Gap of an XYZ ferromagnet at its factorizing field on the tetragonal lattice

Spins ½ sit on the tetragonal lattice (each site has 4 in-plane bonds and 2 interlayer bonds). H sums a term h over the bonds: P + (2/3)Q on in-plane bonds and (1/2)P + (1/2)Q on interlayer bonds, where P projects on 3|↑↑⟩ − 5|↓↓⟩ and Q on the singlet. Bound the least nonzero level Δ in the limit of large tori.

All bounds are rounded outwards (lower ones down, upper ones up). The percentage width comes from the printed bounds.

In Pauli matrices, h = 5/12 − (79/204)XX′ + (11/204)YY′ + (1/12)ZZ′ − (2/17)(Z + Z′) on in-plane bonds and h = 1/4 − (4/17)XX′ − (1/68)YY′ − (1/17)(Z + Z′) on interlayer bonds. The two uniform products of |↑⟩ ± (√15/5)|↓⟩ have zero energy, and overlap by 1/4 per site.

Upper bounds. Call one ground state's spin 0 and the orthogonal spin 1. Then h on in-plane bonds gives 01 the energy 79/102 and 11 the energy 2/17, with amplitude 11/102 for 01 ↔ 10 and −√15/17 for 01 ↔ 11; h on interlayer bonds gives 01 the energy 8/17 and 11 the energy 1/17, with amplitude −1/34 for 01 ↔ 10 and −√15/34 for 01 ↔ 11. Waves of a few flips become orthogonal to both ground states on large tori. One flip spread evenly over all sites costs 4 × 15/17 + 2 × 15/34 = 75/17. The normalized uniform waves of one flip, two on in-plane bonds and two on interlayer bonds have the matrix [[75/17,−2√30/17,−√15/17], [−2√30/17,113/17,0], [−√15/17,0,367/51]], whose lowest level gives Δ ≤ 4.23. The best one-flip Bloch wave found gives Δ ≤ 3.550. Bloch waves of all configurations within 1 move of one flip (4 per cell, 0.04 s) give 3.535, and 99.6% of the best one's weight is on single flips. Allowing up to 4 moves gains nothing in the first 4 digits.

Lower bounds come from H² ≥ γH. In H², products of disjoint bonds are ≥ 0, and adjacent ones obey {h,h′} ≥ −c(h + h′), with c set by the worse parity sector of three spins:
in-plane then in-plane, on ↓↑↑, ↑↓↑, ↑↑↓, ↓↓↓: h + h′ = [[61,−34,0,−45], [−34,68,−34,0], [0,−34,61,−45], [−45,0,−45,150]]/102, {h,h′} = [[1836,−2074,3181,−4905], [−2074,2312,−2074,3060], [3181,−2074,1836,−4905], [−4905,3060,−4905,11250]]/10404, c = 0.2162 ≤ 0.217
in-plane then interlayer, on ↑↑↑, ↓↓↑, ↓↑↓, ↑↓↓: h + h′ = [[81,−90,0,−45], [−90,201,−51,0], [0,−51,119,−68], [−45,0,−68,143]]/204, {h,h′} = [[486,−1170,1275,−915], [−1170,2550,−1853,1253], [1275,−1853,1156,−1428], [−915,1253,−1428,1700]]/6936, c = 0.1588 ≤ 0.159
interlayer then interlayer, on ↑↑↑, ↓↓↑, ↓↑↓, ↑↓↓: h + h′ = [[18,−15,0,−15], [−15,42,−17,0], [0,−17,34,−17], [−15,0,−17,42]]/68, {h,h′} = [[81,−195,255,−195], [−195,425,−357,257], [255,−357,289,−357], [−195,257,−357,425]]/2312, c = 2/17
Also (2/3)h ≤ h² ≤ h on in-plane bonds and h² = (1/2)h on interlayer bonds. So the weakest bonds, the in-plane ones, are left with γ = 2/3 − 6 × 0.217 − 4 × 0.159 ≈ −1.3, which proves nothing.

Knabe's argument squares the star of bonds at each site, which counts each adjacent pair once and each h² twice. The star of 6 has gap ≥ 0.465. Then the weakest bonds, the in-plane ones, are left with γ = 0.465 + 0.465 − 1 ≈ −0.070, which proves nothing.
The squares of bonds have gap ≥ 0.811 (a root of 1734x⁴ − 11849x³ + 28516x² − 28616x + 10023) or ≥ 1.187 (a root of 867x³ − 6069x² + 12910x − 8224). Square each instead, correct the count of h², and pay c for the adjacent pairs left over. Then the weakest bonds, the in-plane ones, are left with γ = 2 × 0.811 + 2 × 1.187 − 3 − 2 × 0.217, and Δ ≥ 0.562.

A semidefinite program instead splits H² − γH, sharing out its nearby products and each P and Q among clusters so that every cluster's operator is ≥ 0:
clusters added | shapes so far | unknown weights | Δ ≥ | seconds
three connected sites | 4 | 10 | fails (≈ −1.1) | 0.02
a site with its neighbours and all their mutual bonds | 5 | 18 | 0.426 | 0.2
loops of 4 sites | 7 | 29 | 1.67 | 0.2
all connected sets of 4 | 21 | 125 | 1.67 | 0.4
all connected sets of 5 | 80 | 839 | 1.89 | 3
two loops with a common bond, up to 7 sites | 85 | 918 | 3.510 | 4
Without the products of disjoint bonds, the last row would give 0.427.

So 3.510 ≤ Δ ≤ 3.535, a width of 0.71% of the upper bound.